A sum of squares for the Ising model in a tilted field on a square pyramid

Each site has a spin ½ with Pauli matrices X, Y, Z, and a string is a product of these. Enclose the lowest eigenvalue E₀ of
  (a) H = −2Z₁Z₂ − 2Z₁Z₄ − 2Z₁Z₅ − 2Z₂Z₃ − 2Z₂Z₅ − 2Z₃Z₄ − 2Z₃Z₅ − 2Z₄Z₅ − 4X₁ − 4X₂ − 4X₃ − 4X₄ − 4X₅ − Z₁ − Z₂ − Z₃ − Z₄ − Z₅
  (b) H = −Z₁Z₂ − Z₁Z₄ − 2Z₁Z₅ − Z₂Z₃ − 2Z₂Z₅ − Z₃Z₄ − 2Z₃Z₅ − 2Z₄Z₅ − 2X₁ − 2X₂ − 2X₃ − 2X₄ − 2X₅ − 2Z₁ − 2Z₂ − 2Z₃ − 2Z₄ − Z₅

Bounds are rounded outwards (lower ones down, upper ones up). Unless stated otherwise, percentages come from the rounded numbers as printed.

(a) Giving each term its own lowest eigenvalue, E₀ ≥ −41. The aim is to write the energy as a constant plus squares A†A, whose means cannot be negative. H is unchanged by the site permutations (1 2 3 4) and (1 3). Average the ground state over the group that these generate, and write ≃ between operators that then have equal means. Then H ≃ −8Z₁Z₂ − 8Z₁Z₅ − 16X₁ − 4X₅ − 4Z₁ − Z₅. In A†A, two strings with real coefficients leave a cross term only if they commute, and a relative factor i reverses that. Take
  A₁ = 8 − 2Z₂Z₃ − 2Z₃Z₄ − 5X₃ − 3Z₃ + 2iY₅ − 2iZ₃Y₅
    A₁†A₁ = 114 − 32Z₂Z₃ − 32Z₃Z₄ − 80X₃ − 56Z₃ + 8Z₂Z₄ + 12Z₂ + 12Z₄ + 20Y₃Y₅ ≃ 114 − 64Z₁Z₂ − 80X₁ − 32Z₁ + 8Z₁Z₃ + 20Y₁Y₅
  A₂ = 6Z₃ − 6Z₅ − 4iY₃ + 3iY₅
    A₂†A₂ = 97 − 72Z₃Z₅ − 48X₃ − 36X₅ − 24Y₃Y₅ ≃ 97 − 72Z₁Z₅ − 48X₁ − 36X₅ − 24Y₁Y₅
Let W = 9A₁†A₁ + 8A₂†A₂, and compare it with the energy term by term:
operator | coefficient in W | in 72H
Z₁Z₂ | 9·(−64) = −576 | −576
Z₁Z₅ | 8·(−72) = −576 | −576
X₁ | 9·(−80) + 8·(−48) = −1104 | −1152
X₅ | 8·(−36) = −288 | −288
Z₁ | 9·(−32) = −288 | −288
Z₅ | 0 | −72
Z₁Z₃ | 9·8 = 72 | 0
Y₁Y₅ | 9·20 + 8·(−24) = −12 | 0
1 | 9·114 + 8·97 = 1802 | 0
So 72H ≃ W − 1802 − 48X₁ − 72Z₅ − 72Z₁Z₃ + 12Y₁Y₅. As ⟨W⟩ ≥ 0 and no string's mean exceeds 1 in size, E₀ ≥ (−1802 − 48 − 72 − 72 − 12)/72 = −1003/36 ≥ −27.8612.

For an upper bound, take these blocks side by side (unnormalized, with Z = 1 on ↑):
  3|↑⟩ + |↓⟩ on site 1, with ⟨X₁⟩ = 3/5, ⟨Z₁⟩ = 4/5
  3|↑⟩ + |↓⟩ on site 2, with ⟨X₂⟩ = 3/5, ⟨Z₂⟩ = 4/5
  3|↑⟩ + |↓⟩ on site 3, with ⟨X₃⟩ = 3/5, ⟨Z₃⟩ = 4/5
  3|↑⟩ + |↓⟩ on site 4, with ⟨X₄⟩ = 3/5, ⟨Z₄⟩ = 4/5
  4|↑⟩ + |↓⟩ on site 5, with ⟨X₅⟩ = 8/17, ⟨Z₅⟩ = 15/17
A term's mean is the product of its parts' means in the blocks. This gives ⟨H⟩ = −2·(4/5)·(4/5) − 2·(4/5)·(4/5) − 2·(4/5)·(15/17) − 2·(4/5)·(4/5) − 2·(4/5)·(15/17) − 2·(4/5)·(4/5) − 2·(4/5)·(15/17) − 2·(4/5)·(15/17) − 4·(3/5) − 4·(3/5) − 4·(3/5) − 4·(3/5) − 4·(8/17) − 4/5 − 4/5 − 4/5 − 4/5 − 15/17 ≤ −26.3317.

Hence −27.8612 ≤ E₀ ≤ −26.3317, a gap of 5.8% of the trial energy's depth below the spectrum's mean (at 0). Numerically (uncertified) E₀ ≈ −26.5219, so the lower bound has 88% of the slack. Of the unrounded lower bound's slack in the ground state, in shares rounded to add up, the squares in turn hold 23%, 8%, and the leftover terms 69%.

(b) Term by term, E₀ ≥ −31. Average as before. Then H ≃ −4Z₁Z₂ − 8Z₁Z₅ − 8X₁ − 2X₅ − 8Z₁ − Z₅. Take
  A₁ = 9 − 8Z₁Z₅ − 2X₅ + 3iY₁Z₅
    A₁†A₁ = 158 − 144Z₁Z₅ − 36X₅ − 48X₁ − 12Y₁Y₅
  A₂ = 8 − 2Z₁Z₄ − 3X₁ − 6Z₁ − iZ₁Y₅
    A₂†A₂ = 114 − 32Z₁Z₄ − 48X₁ − 96Z₁ + 24Z₄ + 6Y₁Y₅ ≃ 114 − 32Z₁Z₂ − 48X₁ − 72Z₁ + 6Y₁Y₅
Let W = A₁†A₁ + 2A₂†A₂:
operator | in W | in 18H
Z₁Z₂ | 2·(−32) = −64 | −72
Z₁Z₅ | −144 | −144
X₁ | −48 + 2·(−48) = −144 | −144
X₅ | −36 | −36
Z₁ | 2·(−72) = −144 | −144
Z₅ | 0 | −18
Y₁Y₅ | −12 + 2·6 = 0 | 0
1 | 158 + 2·114 = 386 | 0
So 18H ≃ W − 386 − 8Z₁Z₂ − 18Z₅. Thus E₀ ≥ (−386 − 8 − 18)/18 = −206/9 ≥ −22.8889.

For an upper bound, take these blocks side by side:
  7|↑↑⟩ + |↑↓⟩ + |↓↑⟩ on sites 1 and 5, with ⟨X₁⟩ = ⟨X₅⟩ = 14/51, ⟨Z₁⟩ = ⟨Z₅⟩ = 49/51, ⟨Z₁Z₅⟩ = 47/51
  6|↑↑⟩ + |↑↓⟩ + |↓↑⟩ on sites 2 and 3, with ⟨X₂⟩ = ⟨X₃⟩ = 6/19, ⟨Z₂⟩ = ⟨Z₃⟩ = 18/19, ⟨Z₂Z₃⟩ = 17/19
  6|↑⟩ + |↓⟩ on site 4, with ⟨X₄⟩ = 12/37, ⟨Z₄⟩ = 35/37
This gives ⟨H⟩ = −(49/51)·(18/19) − (49/51)·(35/37) − 2·(47/51) − 17/19 − 2·(18/19)·(49/51) − (18/19)·(35/37) − 2·(18/19)·(49/51) − 2·(35/37)·(49/51) − 2·(14/51) − 2·(6/19) − 2·(6/19) − 2·(12/37) − 2·(14/51) − 2·(49/51) − 2·(18/19) − 2·(18/19) − 2·(35/37) − 49/51 ≤ −22.4852.

Hence −22.8889 ≤ E₀ ≤ −22.4852, a gap of 1.8% of the trial energy's depth below the spectrum's mean (at 0). Numerically E₀ ≈ −22.5458, so the lower bound has 85% of the slack. The squares hold 27%, 51%, and the leftover terms 22%.